OHe⁹⁺ at a bond length of 2.5, lowest δ state: bounding the electron's mean position along the axis from both sides by a moment bootstrap

An electron moves around two fixed nuclei on the z axis: A, of charge 8, at z = −1.25, and B, of charge 2, at z = 1.25. Its distances are a from A and b from B. E is the lowest level with angular momentum 2 about the z axis. In atomic units, without the constant Coulomb energy between A and B,
  H = −∇²/2 + V, with V = −8/a − 2/b.
Take it as known from a trial state that E ≤ −4.30039. The trial state's other means are not bounds, however. The task is to bound the electron's mean position along the axis in the exact state, without a basis set.

The configurations are |a − b| ≤ 2.5 ≤ a + b. Let c = (a² + b² − 6.25)/(2ab), the cosine of the angle between the directions to A and B. The lowest state is unique and has no nodes beyond those that its symmetry forces, so it is χ times a function of a and b, where χ = (x + iy)². As ∇²χ = 0, ∇²(χf) = χΔf, where Δf = ∇²f + 2∇χ·∇f/χ. Then
  |∇a|² = 1, |∇b|² = 1, ∇a·∇b = c, Δa = 6/a, Δb = 6/b.
The quantity to bound is the mean of O = a²/5 − b²/5. In the trial state, which comes from a large variational calculation, this mean is about −1.173 (computed).

Let ψ be the lowest state, ⟨X⟩ the mean of X with weight |ψ|², and g = ∇ ln(ψ/χ). For any function f, ⟨f(H − E)⟩ = 0, which after integrating by parts reads
  ⟨f|g|²/2 + f(V − E) − Δf/4⟩ = 0.
For any vector field Y, integrating by parts gives
  ⟨Y·g + div Y/2⟩ = 0,
where div includes the weight |χ|², so that div(h∇v) = ∇h·∇v + hΔv. Here Y and ∇f must stay bounded near the charges, have no jumps, and grow at most like a power, so that no boundary term is left. The bootstrap keeps a few of these identities, forgets that they come from a wave function, and allows any probability distribution of the configuration and of g that satisfies them. The bound is the most extreme mean of any allowed distribution. An identity that this distribution already satisfies can't improve it alone. One that it violates may not either, if other distributions tie with it. To prove a bound, add the identities with multipliers, so that f and Y become sums. Completing the square in g gives
  ⟨f(V − E) − Δf/4 + div Y/2 − |Y|²/(2f)⟩ ≤ 0, provided that f ≥ 0.
As f ≥ 0, this stays true with E raised to −4.30039. Call the function in these brackets U. Then if O + U ≥ C everywhere, ⟨O⟩ ≥ C, and if O − U ≤ C everywhere, ⟨O⟩ ≤ C. “Proved” means that this was verified rigorously for all configurations by Bernstein subdivision. Proved bounds are rounded outwards. Limits are for ε → 0⁺, and a vanishing probability can still add to a mean that is large there. The distributions are rounded, so they meet even the kept identities only to within about 3% of their terms.

Each round scans a list of 27 simple identities for single additions, taking each f with its matching Y. It also looks for groups, by adding all the identities up to some degree and, if they gain, dropping the least useful in turn. It sets aside additions that gain too little, are numerically doubtful, or would bring more than 6 new identities or 14 in all. Of the rest it keeps the one with the largest estimate of ln(old gap/new gap)/(n + 1), even if another has a better bound. Here n is the number of identities added, and the gap is to the trial state's mean of O. Any other additions shown are picked afterwards, and only if their bounds are worse and don't nearly tie. The tests on the distributions also come afterwards, and play no part in the choice.

First the lower bound. Start with (1), (2) and (3):
  (1) f = 1: ⟨|g|²⟩/2 − 8⟨1/a⟩ − 2⟨1/b⟩ − E = 0.
  (2) Y = ∇a: ⟨∇a·g⟩ + 3⟨1/a⟩ = 0.
  (3) Y = ∇b: ⟨∇b·g⟩ + 3⟨1/b⟩ = 0.
No bound is found with these alone, so the search first adds (4), (5) and (6):
  (4) f = b: ⟨b|g|²⟩/2 − 3⟨1/b⟩/2 − 2 − 8⟨b/a⟩ − E⟨b⟩ = 0.
  (5) Y = b∇a: ⟨b∇a·g⟩ + 3⟨b/a⟩ + ⟨c⟩/2 = 0.
  (6) Y = b∇b: ⟨b∇b·g⟩ + 7/2 = 0.
With f = 0.42 + 1.81b and Y = (0.8 + 5b)∇a + (1.36 − 0.1b)∇b, ⟨O⟩ ≥ −1.313 is proved.
The allowed distribution with the smallest ⟨O⟩ is about this one (computed), which no wave function has:
  probability 0.854 at a = 1.03, b = 2.55 (on the side of A), with g = −2.69∇a − 0.22∇b
  probability 0.14 at a = 1.6, b = 4.1 (on the axis, on the side of A), with g = −2.72∇a − 0.12∇b
  probability 0.006 at a = 2.9, b = 0.4 (on the axis, on the side of B), with g = −2.45∇a − 1.15∇b

Round 1. Some of the candidate identities, tested on this distribution with E = −4.30039:
  (7) f = a: ⟨a|g|²⟩/2 − 3⟨1/a⟩/2 − 8 − 2⟨a/b⟩ − E⟨a⟩ = 0.
    Here the left side is 4.35 − 1.38 − 8.00 − 0.89 + 4.82 ≈ −1.10.
  (8) Y = a∇a: ⟨a∇a·g⟩ + 7/2 = 0.
    Here the left side is −3.11 + 3.50 ≈ 0.39.
  (9) Y = a∇b: ⟨a∇b·g⟩ + 3⟨a/b⟩ + ⟨c⟩/2 = 0.
    Here the left side is −1.48 + 1.33 + 0.18 ≈ 0.03.
  (10) f = a²b: ⟨a²b|g|²⟩/2 − 3⟨a²/b⟩/2 − 7⟨b⟩/2 − 2⟨a²⟩ − 8⟨ab⟩ − ⟨ac⟩ − E⟨a²b⟩ = 0.
    Here the left side is 14.8 − 0.9 − 9.6 − 2.6 − 25.3 − 0.5 + 16.3 ≈ −7.8.
  (11) Y = a²b∇a: ⟨a²b∇a·g⟩ + 4⟨ab⟩ + ⟨a²c⟩/2 = 0.
    Here the left side is −10.6 + 12.7 + 0.3 ≈ 2.4.
  (12) Y = a²b∇b: ⟨a²b∇b·g⟩ + 7⟨a²⟩/2 + ⟨abc⟩ = 0.
    Here the left side is −6.31 + 4.60 + 1.49 ≈ −0.22.
Adding identities to those kept so far would give (computed):
  (7), (8) and (9): ⟨O⟩ ≥ −1.259
  (10), (11) and (12): ⟨O⟩ ≥ −1.205
  (8): ⟨O⟩ ≥ −1.275
  (9): ⟨O⟩ ≥ −1.307
Keep (10), (11) and (12). Leaving one of them out would give, for example (computed):
  (10) and (11) alone: no gain (meaning under about 1% of what is left to gain)
  (10) and (12) alone: no gain
With f = 0.4134 + 0.995b + 0.0019a²b and Y = (0.76 + 2.8b + 0.05a²b)∇a + (0.827 − 0.1b − 0.046a²b)∇b, ⟨O⟩ ≥ −1.206 is proved.
The allowed distribution with the smallest ⟨O⟩ is about this one (computed), which no wave function has:
  probability 0.62433 at a = 1.04, b = 2.73 (on the side of A), with g = −2.73∇a − 0.13∇b
  probability 0.24 at a = 1.8, b = 2.2 (on the side of A), with g = −2.78∇a − 0.11∇b
  probability 0.1 at a = 1.75, b = 4.25 (on the axis, on the side of A), with g = −2.85∇a + 0.042∇b
  probability 0.035 at a = 0.25, b = 2.25 (between A and B, on the side of A), with g = −2.66∇a − 0.22∇b
  probability 0.0006 at a = 2.7, b = 0.3 (on the side of B), with g = −2.39∇a − 0.973∇b
  probability 0.00007 at a = 16.1, b = 16.4 (on the side of A), with g = −10.4∇a + 7.92∇b

Round 2. Some of the candidate identities, tested on this distribution with E = −4.30039:
  (7) as above.
    Here the left side is 4.95 − 1.40 − 8.00 − 0.97 + 5.45 ≈ 0.03.
  (8) as above.
    Here the left side is −3.54 + 3.50 ≈ −0.04.
  (9) as above.
    Here the left side is −1.60 + 1.45 + 0.19 ≈ 0.04.
  (13) f = a²: ⟨a²|g|²⟩/2 − 7/2 − 2⟨a²/b⟩ − 8⟨a⟩ − E⟨a²⟩ = 0.
    Here the left side is 7.0 − 3.5 − 1.4 − 10.1 + 7.7 ≈ −0.3.
  (14) Y = a²∇b: ⟨a²∇b·g⟩ + 3⟨a²/b⟩ + ⟨ac⟩ = 0.
    Here the left side is −2.32 + 2.07 + 0.53 ≈ 0.28.
  (15) Y = a²∇a: ⟨a²∇a·g⟩ + 4⟨a⟩ = 0.
    Here the left side is −4.99 + 5.07 ≈ 0.08.
Adding identities to those kept so far would give (computed):
  (7), (8) and (9): ⟨O⟩ ≥ −1.189
  (13), (14) and (15): ⟨O⟩ ≥ −1.188
Keep (13), (14) and (15). Leaving one of them out would give, for example (computed):
  (13) and (14) alone: ⟨O⟩ ≥ −1.198
  (13) and (15) alone: ⟨O⟩ ≥ −1.203
With f = 2.3085 + 0.944b − 0.172a² + 0.0439a²b and Y = (5.8 + 2.66b − 0.5a² + 0.16a²b)∇a + (0.94 − 0.12b + 0.14a² − 0.054a²b)∇b, ⟨O⟩ ≥ −1.1883 is proved.
The allowed distribution with the smallest ⟨O⟩ is about this one (computed), which no wave function has:
  probability 0.492 at a = 0.9, b = 2.68 (on the side of A), with g = −2.68∇a − 0.13∇b
  probability 0.23 at a = 1.39, b = 2.04 (on the side of A), with g = −2.67∇a − 0.18∇b
  probability 0.2 at a = 2.01, b = 3.21 (on the side of A), with g = −2.76∇a − 0.081∇b
  probability 0.078 at a = 1.53, b = 4 (on the side of A), with g = −2.75∇a − 0.046∇b
  probability 0.05ε at a = ε, b = 2.5 + ε (at A), with g = −2.67∇a − 0.14∇b

Round 3. Some of the candidate identities, tested on this distribution with E = −4.30039:
  (8) as above.
    Here the left side is −3.52 + 3.50 ≈ −0.02.
  (16) f = b²: ⟨b²|g|²⟩/2 − 7/2 − 8⟨b²/a⟩ − 2⟨b⟩ − E⟨b²⟩ = 0.
    Here the left side is 29.6 − 3.5 − 54.1 − 5.5 + 33.5 ≈ 0.0.
  (17) Y = b²∇a: ⟨b²∇a·g⟩ + 3⟨b²/a⟩ + ⟨bc⟩ = 0.
    Here the left side is −21.5 + 20.3 + 1.2 ≈ 0.0.
  (18) Y = b²∇b: ⟨b²∇b·g⟩ + 4⟨b⟩ = 0.
    Here the left side is −11.2 + 11.0 ≈ −0.2.
  (9) as above.
    Here the left side is −1.58 + 1.43 + 0.19 ≈ 0.04.
Adding identities to those kept so far would give (computed):
  (8): ⟨O⟩ ≥ −1.1856
  (16), (17) and (18): ⟨O⟩ ≥ −1.1844
  (9): ⟨O⟩ ≥ −1.1821
Keep (9). With f = 4.31237 + 0.895b − 0.382a² + 0.0877a²b and Y = (11.719 + 2.3b − 1.2a² + 0.3a²b)∇a + (0.762 + 0.44a − 0.155b + 0.13a² − 0.043a²b)∇b, ⟨O⟩ ≥ −1.1825 is proved.
One more round was tried, but did not end in a better proved bound.

Now the upper bound. Start with (1), (2) and (3).
No bound is found with these alone, so the search first adds (13), (14) and (15).
With f = 3.318 + 0.047a² and Y = (9 − 0.2a²)∇a + (0.57 + 0.3a²)∇b, ⟨O⟩ ≤ −0.92 is proved.
The allowed distribution with the largest ⟨O⟩ is about this one (computed), which no wave function has:
  probability 0.83 at a = 1.29, b = 2.43 (on the side of A), with g = −2.55∇a − 0.31∇b
  probability 0.15 at a = 0.64, b = 3.14 (on the axis, on the side of A), with g = −2.67∇a − 0.21∇b
  probability 0.02 at a = 5, b = 3 (on the side of B), with g = −0.89∇a − 1.8∇b

Round 1. Some of the candidate identities, tested on this distribution with E = −4.30039:
  (5) as above.
    Here the left side is −6.78 + 6.93 + 0.17 ≈ 0.32.
  (9) as above.
    Here the left side is −1.45 + 1.51 + 0.17 ≈ 0.23.
Adding identities to those kept so far would give (computed):
  (5): ⟨O⟩ ≤ −1.032
  (9): ⟨O⟩ ≤ −1.010
Keep (5). With f = 2.67 + 0.026a² and Y = (5.87 + 0.5b − 0.2a²)∇a + (0.64 + 0.2a²)∇b, ⟨O⟩ ≤ −1.028 is proved.
The allowed distribution with the largest ⟨O⟩ is about this one (computed), which no wave function has:
  probability 0.6 at a = 1.15, b = 2.44 (on the side of A), with g = −2.52∇a − 0.33∇b
  probability 0.39 at a = 1.47, b = 2.97 (on the side of A), with g = −2.54∇a − 0.39∇b
  probability 0.01 at a = 6, b = 4 (on the side of B), with g = −0.19∇a − 2.17∇b
  probability 0.1ε at a = ε, b = 2.5 + ε (at A), with g = −2.67∇a − 0.24∇b
  probability 0.025ε at a = 2.5 + ε, b = ε (at B), with g = −1.63∇a − 0.667∇b

Round 2. Some of the candidate identities, tested on this distribution with E = −4.30039:
  (4) as above.
    Here the left side is 9.5 − 0.6 − 2.0 − 18.5 + 11.4 ≈ −0.2.
  (6) as above.
    Here the left side is −3.30 + 3.50 ≈ 0.20.
  (19) f = ab: ⟨ab|g|²⟩/2 − 3⟨a/b⟩/2 − 3⟨b/a⟩/2 − 2⟨a⟩ − 8⟨b⟩ − ⟨c⟩/2 − E⟨ab⟩ = 0.
    Here the left side is 12.9 − 0.8 − 3.5 − 2.6 − 21.3 − 0.2 + 15.6 ≈ 0.1.
  (20) Y = ab∇a: ⟨ab∇a·g⟩ + 7⟨b⟩/2 + ⟨ac⟩/2 = 0.
    Here the left side is −9.57 + 9.32 + 0.25 ≈ 0.00.
  (21) Y = ab∇b: ⟨ab∇b·g⟩ + 7⟨a⟩/2 + ⟨bc⟩/2 = 0.
    Here the left side is −4.90 + 4.63 + 0.47 ≈ 0.20.
  (8) as above.
    Here the left side is −3.49 + 3.50 ≈ 0.01.
  (7) as above.
    Here the left side is 4.70 − 1.33 − 8.00 − 1.11 + 5.69 ≈ −0.05.
  (9) as above.
    Here the left side is −1.70 + 1.66 + 0.17 ≈ 0.13.
Adding identities to those kept so far would give (computed):
  (4) and (6): ⟨O⟩ ≤ −1.037
  (19), (20) and (21): ⟨O⟩ ≤ −1.041
  (8): no gain
  (4), (7), (8), (9), (19) and (20): ⟨O⟩ ≤ −1.106
Keep (4), (7), (8), (9), (19) and (20). Leaving one of them out would give, for example (computed):
  (4), (7), (8), (9) and (20) alone: ⟨O⟩ ≤ −1.061
  (4), (7), (8), (9) and (19) alone: ⟨O⟩ ≤ −1.057
With f = 5.115 − 0.95a − b + 0.008a² + 0.47ab and Y = (13.16 − 3a − 2.42b − 0.2a² + 1.4ab)∇a + (−0.266 + 0.8a + 0.05a²)∇b, ⟨O⟩ ≤ −1.102 is proved.
One more round was tried, but did not end in a better proved bound.

Together, −1.1825 ≤ ⟨O⟩ ≤ −1.102.